Consistent marginals for a spin-(½, 3/2, ½) Heisenberg strip with three sites, one triangle and one pentagon per cell

Each cell n ∈ ℤ has spins aₙ, bₙ and cₙ of lengths ½, 3/2 and ½ (ħ = 1), and

H = Σₙ [−aₙ·bₙ + 2 (aₙ·cₙ + bₙ·cₙ) − bₙ·aₙ₊₁ − cₙ·aₙ₊₂].

Bound the ground-state energy per cell, e, by requiring a cluster's density matrix to look translation invariant.

Gaps and percentages come from the printed, rounded numbers.

On the consecutive sites c₁, a₂, b₂, c₂, a₃ (written c₁…a₃), sharing each term equally among its copies gives

K = −a₂·b₂ + 2 (a₂·c₂ + b₂·c₂) − b₂·a₃ − c₁·a₃,

whose translates add up to H. The sectors of K begin at −2.981 for total spin ½ (4 multiplets), −4.216 for 3/2 (6), −4.695 for 5/2 (4) and 0.25 for 7/2 (1). The lowest is a root of 64λ³ + 80λ² − 916λ + 559. So e ≥ −4.695 (bounds are verified and rounded outwards). Averaged over translations, the true state has the same reduced density matrix (marginal) on c₁a₂ and c₂a₃, and minimizing ⟨K⟩ under that condition raises the bound to −4.431. To see what matters, each row below requires one more operator to have the same mean on all its copies in the cluster. Each was picked for its gain and simplicity, from up to 13 tried at that step.

operator | copies' means in the previous optimal density matrix | e ≥ | part of the full gain so far
cₙ·aₙ₊₁ | 0.23, −0.20 | −4.431 | 100%

The multipliers of these conditions add terms that cancel between translates. Rounded, they give the certificate

K′ = −a₂·b₂ + 2 a₂·c₂ + 2 b₂·c₂ − b₂·a₃ − c₁·a₃ + 0.7 c₁·a₂ − 0.7 c₂·a₃.

The sectors of K′ begin at −3.383 for total spin ½, −4.443 for 3/2, −4.419 for 5/2 and 0.25 for 7/2. So e ≥ −4.443. The last row's −4.431 uses the multipliers before rounding, in a separate certificate.

On c₁…b₃, equal shares give −4.694, and equal marginals on c₁a₂b₂ and c₂a₃b₃ give −4.410.

operator | copies' means in the previous optimal density matrix | e ≥ | part of the full gain so far
cₙ·bₙ₊₁ | 0.69, −0.48 | −4.418 | 97%
aₙ·bₙ | 0.749, 0.723 | −4.411 | 99.6%

Rounded, the multipliers of these conditions give

K″ = 0.25 a₂·b₂ − 1.25 a₃·b₃ + 2 a₂·c₂ + 2 b₂·c₂ − b₂·a₃ − c₁·a₃ + 0.25 c₁·b₂ − 0.25 c₂·b₃.

The lowest sectors of K″ begin at −4.167 for total spin 2, −4.409 for 3 and −4.414 for 4. So e ≥ −4.414. The last row's −4.411 uses the multipliers before rounding, and the full −4.410 uses all the conditions, in separate certificates.

Matrix-product states of bond dimension χ give e ≤ −4.238 (χ = 2), −4.262 (χ = 4) and −4.268 (χ = 8 to 32). The best product state found has −3.339, so the correlation energy is about 0.929. The table's three lower bounds impose no condition, equal means for the terms of H, and equal marginals. The gap from the third to −4.268 is given relative to the correlation energy.

best cluster tried of each length | states | no condition | terms of H | marginals | gap | time
c₁…a₃ | 64 | −4.695 | −4.695 | −4.431 | 18% | 0.1 s
c₁…b₃ | 256 | −4.694 | −4.693 | −4.410 | 15% | 0.2 s
a₁…a₃ | 512 | −4.334 | −4.315 | −4.309 | 4.4% | 0.3 s
a₁…b₃ | 2048 | −4.339 | −4.315 | −4.300 | 3.4% | 0.8 s
b₁…a₄ | 4096 | −4.399 | −4.313 | −4.287 | 2.0% | 3 s

Hence −4.287 ≤ e ≤ −4.268. The lower bound comes from the marginals on b₁…a₄, by a separate certificate that is not printed. On b₁…a₄, operators outside H close 58% of the gap left at −4.313.

uncertified mean | optimum on 5 spins | on 9 | trial state
aₙ·bₙ | 0.727 | 0.735 | 0.744
aₙ·cₙ | −0.378 | −0.355 | −0.353
bₙ·cₙ | −1.115 | −1.122 | −1.131
bₙ·aₙ₊₁ | 0.606 | 0.578 | 0.648
cₙ·aₙ₊₂ | 0.112 | 0.020 | −0.091
cₙ·aₙ₊₁ | −0.132 | −0.148 | −0.174

With coefficient g on O = aₙ·bₙ + bₙ·aₙ₊₁ + cₙ·aₙ₊₂, equal marginals within b₁…a₄ and freshly optimized trial states with χ ≤ 16 give:

g | e ≥ | e ≤ | product state | gap | ⟨O⟩ at the optimum | in the trial state
−0.25 | −3.3104 | −3.3092 | −2.3267 | 0.12% | 1.259 | 1.250
−0.5 | −3.6295 | −3.6246 | −2.6607 | 0.51% | 1.293 | 1.271
−1 | −4.287 | −4.268 | −3.339 | 2.0% | 1.332 | 1.301
−1.5 | −4.960 | −4.924 | −4.027 | 4.0% | 1.358 | 1.321
−2 | −5.644 | −5.588 | −4.722 | 6.5% | 1.376 | 1.337